A two-electron Si quantum dot in a magnetic field

Two electrons move in a continuous plane with ħω₀ = 1 meV of parabolic confinement and a perpendicular field of 4 T. Si is modelled by one band with m* = 0.19, dielectric constant 11.7 and |g*| = 2, taking 1 hartree = 27211.4 meV and μ_B = 0.057884 meV/T as exact. Is the ground state a singlet or a triplet?

Bounds on ε, on energies and on the fields at which levels change order are rounded outwards (lower ones down, upper ones up). Percentages come from the printed bounds.

In meV, ½ħω_c = 0.057884 × 4/0.19 = 1.218611, ħω = √(1² + 1.218611²) = 1.576392, and the effective hartree is 27211.4 × 0.19/11.7² = 37.76876. So the relative motion is p² + r²/4 + λ/r with λ = √(37.76876/1.576392) = 4.894792. If λ/r raises its lowest level of angular momentum m by ε, the energy is 1.576392(2 + m + ε) − 1.218611m, less 2 × 0.057884 × 4 = 0.463072 for the triplets of odd m. Only m ≥ 0 can win.

In the free state, Bazley gives ε ≥ min(λ/⟨r⟩, 2), and first order ε ≤ λ⟨r⟩/(2m + 1). The tangent 1/r ≥ 3/2a − r²/2a³ leaves an oscillator.
m | ⟨r⟩ | Bazley | a | tangent | first order
0 | √(π/2) | 2.000 | 2.3 | 3.1923 + 1(√0.1954 − 1), so 2.634 | 6.135
1 | (3/2)√(π/2) | 2.000 | 2.5 | 2.9369 + 2(√0.3735 − 1), so 2.159 | 3.068
2 | (15/8)√(π/2) | 2.000 | 2.8 | 2.6222 + 3(√0.5540 − 1), so 1.855 | 2.301
3 | (35/16)√(π/2) | 1.785 | 3.1 | 2.3684 + 4(√0.6714 − 1), so 1.645 | 1.918
4 | (315/128)√(π/2) | 1.586 | 3.4 | 2.1595 + 5(√0.7509 − 1), so 1.492 | 1.678

Now let f be that state times n powers of r. Rayleigh–Ritz gives upper bounds, and the inner projection λ/r ≥ λ|g⟩⟨g|r|g⟩⁻¹⟨g|, on the functions g = (free Hamiltonian − energy)f, gives lower ones.
m | at λ = 0 | simple bounds | n = 8
0 | 3.153 | [7.305, 12.824] | [8.32779, 8.32780]
1 | 3.047 | [6.450, 7.884] | [7.01988, 7.01989]
2 | 3.868 | [7.021, 7.496] | [7.14640, 7.14641]
3 | 3.763 | [6.576, 6.787] | [6.59985, 6.59986]
4 | 4.584 | [7.084, 7.230] | [7.11400, 7.11401]
The tangent at a = 3.7 puts m = 5 above 6.643 even with the Zeeman term, and rises by about 0.20 for each further m. So the ground state is the m = 3 triplet, with the m = 4 singlet 0.51414 to 0.51416 meV higher. Of the listed m, the simple bounds would leave m = 1 and 3 open.

The first five m have these energies at other fields, where a higher m may lie lower.
B (T) | ħω | λ | m = 0 | m = 1 | m = 2 | m = 3 | m = 4
0 | √(1 + 0²) = 1.000 | 6.146 | [5.847, 5.848] | [6.050, 6.051] | [6.554, 6.555] | [7.226, 7.227] | [7.994, 7.995]
1 | √(1 + 0.30465²) = 1.0454 | 6.011 | [6.051, 6.052] | [5.846, 5.847] | [6.190, 6.191] | [6.477, 6.478] | [7.094, 7.095]
2 | √(1 + 0.6093²) = 1.171 | 5.679 | [6.607, 6.608] | [6.016, 6.017] | [6.252, 6.253] | [6.218, 6.219] | [6.755, 6.756]
6 | √(1 + 1.8279²) = 2.0836 | 4.258 | [10.367, 10.368] | [8.388, 8.389] | [8.491, 8.492] | [7.525, 7.526] | [8.114, 8.115]
8 | √(1 + 2.4372²) = 2.6344 | 3.786 | [12.483, 12.484] | [9.863, 9.864] | [9.988, 9.989] | [8.650, 8.651] | [9.359, 9.360]
12 | √(1 + 3.656²) = 3.790 | 3.157 | [16.695, 16.696] | [12.854, 12.855] | [13.100, 13.101] | [11.086, 11.087] | [12.100, 12.101]

These selected pairs of levels provably change order:
m | n | between (T) | width/upper end | time
0 and 1 | 2 | not resolved | – | –
0 and 1 | 3 | 0.425 and 0.500 | 15% | 0.38 s
0 and 1 | 4 | 0.4889 and 0.4900 | 0.22% | 0.22 s
0 and 1 | 6 | 0.48948 and 0.48949 | 0.0020% | 0.17 s
1 and 3 | 8 | 2.56288 and 2.56289 | 0.00039% | 0.27 s